Stability against breakup of charges (+6, −1, −2, −3) of masses (1, 1, 1, 1)

Four point charges move in continuous three-dimensional space, with H = Σ pᵢ²/2mᵢ + Σᵢ<ⱼ qᵢqⱼ/rᵢⱼ and ħ = 1. Particles 1 to 4 have charges +6, −1, −2, −3 and masses 1, 1, 1, 1. E is the bottom of the spectrum, at zero total momentum. Labels such as 12 name groups of particles. Is there a bound state, and by how much?

All bounds are rounded outwards (lower ones down, upper ones up). Percentages come from the printed numbers and, except the first trial function's, are rounded down.

By the HVZ theorem the continuum starts at the lowest breakup into two fragments. A trial energy proves binding only against lower bounds on those. A fragment with no attraction counts as 0, and a pair with attraction −g/r and ν = 1/mᵢ + 1/mⱼ has −g²/(2ν). Triples are bounded below by a verified local energy (Barta) or by their pairs. Upper bounds come from Gaussians or from their own breakups. Rounded outwards:
12: g = 6, ν = 2, energy −9
13: g = 12, ν = 2, energy −36
14: g = 18, ν = 2, energy −81
123: [−41.485, −41.410], at least 15% below its pair 13
124: [−84.233, −84.087], at least 3.8% below its pair 14
134: [−95.288, −95.112], at least 17% below its pair 14

The breakups are:
fragments | their charges | energy
134 + 2 | +1, −1 | [−95.288, −95.112]
124 + 3 | +2, −2 | [−84.233, −84.087]
14 + 23 | +3, −3 | −81
123 + 4 | +3, −3 | [−41.485, −41.410]
13 + 24 | +4, −4 | −36
12 + 34 | +5, −5 | −9
234 + 1 | −6, +6 | 0
The lowest is 134 + 2. If the lowest breakup has oppositely charged fragments, their 1/r tail binds them. Here every breakup is of that type. So the system is bound whatever a trial function gives.

A first trial function is exp(−Σ aᵢⱼrᵢⱼ²), with a₁₂ = 0.083, a₁₃ = 3.7, a₁₄ = 22 and the rest zero. Its kinetic energy is (3/2)Σaν ≈ (3/2)(0.083 × 2 + 3.7 × 2 + 22 × 2) ≈ 77.3. Each ⟨1/r⟩ is √(8/(πΩ)), where Ω is the pair's resistance in a network of conductances aᵢⱼ: Ω₁₂ = 12.05, Ω₁₃ = 0.2703, Ω₁₄ = 0.04545, Ω₂₃ = 12.32, Ω₂₄ = 12.09, Ω₃₄ = 0.3157. The potential energy is −6 × 0.4597 − 12 × 3.069 − 18 × 7.485 + 2 × 0.4546 + 3 × 0.4589 + 6 × 2.840 ≈ −155.0. The total, about −77.7, is 18% short of −95.288.

Sums of such Gaussians, with every aᵢⱼ locally optimized as a random search adds terms, under a growing cap on their widths, give in ball arithmetic the upper bounds U. Margins are relative, and rounded down.
Gaussians | U | margin below −95.288 | below −95.112 (no proof) | seconds
1 | −79.2 | −16.9% | −16.8% | 0.02
3 | −91.8 | −3.67% | −3.49% | 0.06
8 | −94.9 | −0.408% | −0.223% | 0.2
20 | −95.437 | 0.156% | 0.341% | 0.6
60 | −95.558 | 0.283% | 0.468% | 1.6
200 | −95.573 | 0.299% | 0.484% | 8.7

U first passes −95.288 with 20 Gaussians. The system is bound, by at least 0.285. A separate splitting of H into triples gives E ≥ −96.16, so the binding energy is at most 1.05.

In the last trial state (⟨1/r⟩ is rounded so as to raise the energy, and ⟨r⟩ is uncertified):
pairs | qᵢqⱼ | ⟨1/r⟩ | ⟨r⟩ | ⟨r⟩ of the pair alone
12 | −6 | 0.96518 | 1.65 | 0.500
13 | −12 | 4.5969 | 0.337 | 0.250
14 | −18 | 8.7299 | 0.174 | 0.167
23 | +2 | 0.89472 | 1.68 | –
24 | +3 | 0.94521 | 1.65 | –
34 | +6 | 3.7205 | 0.368 | –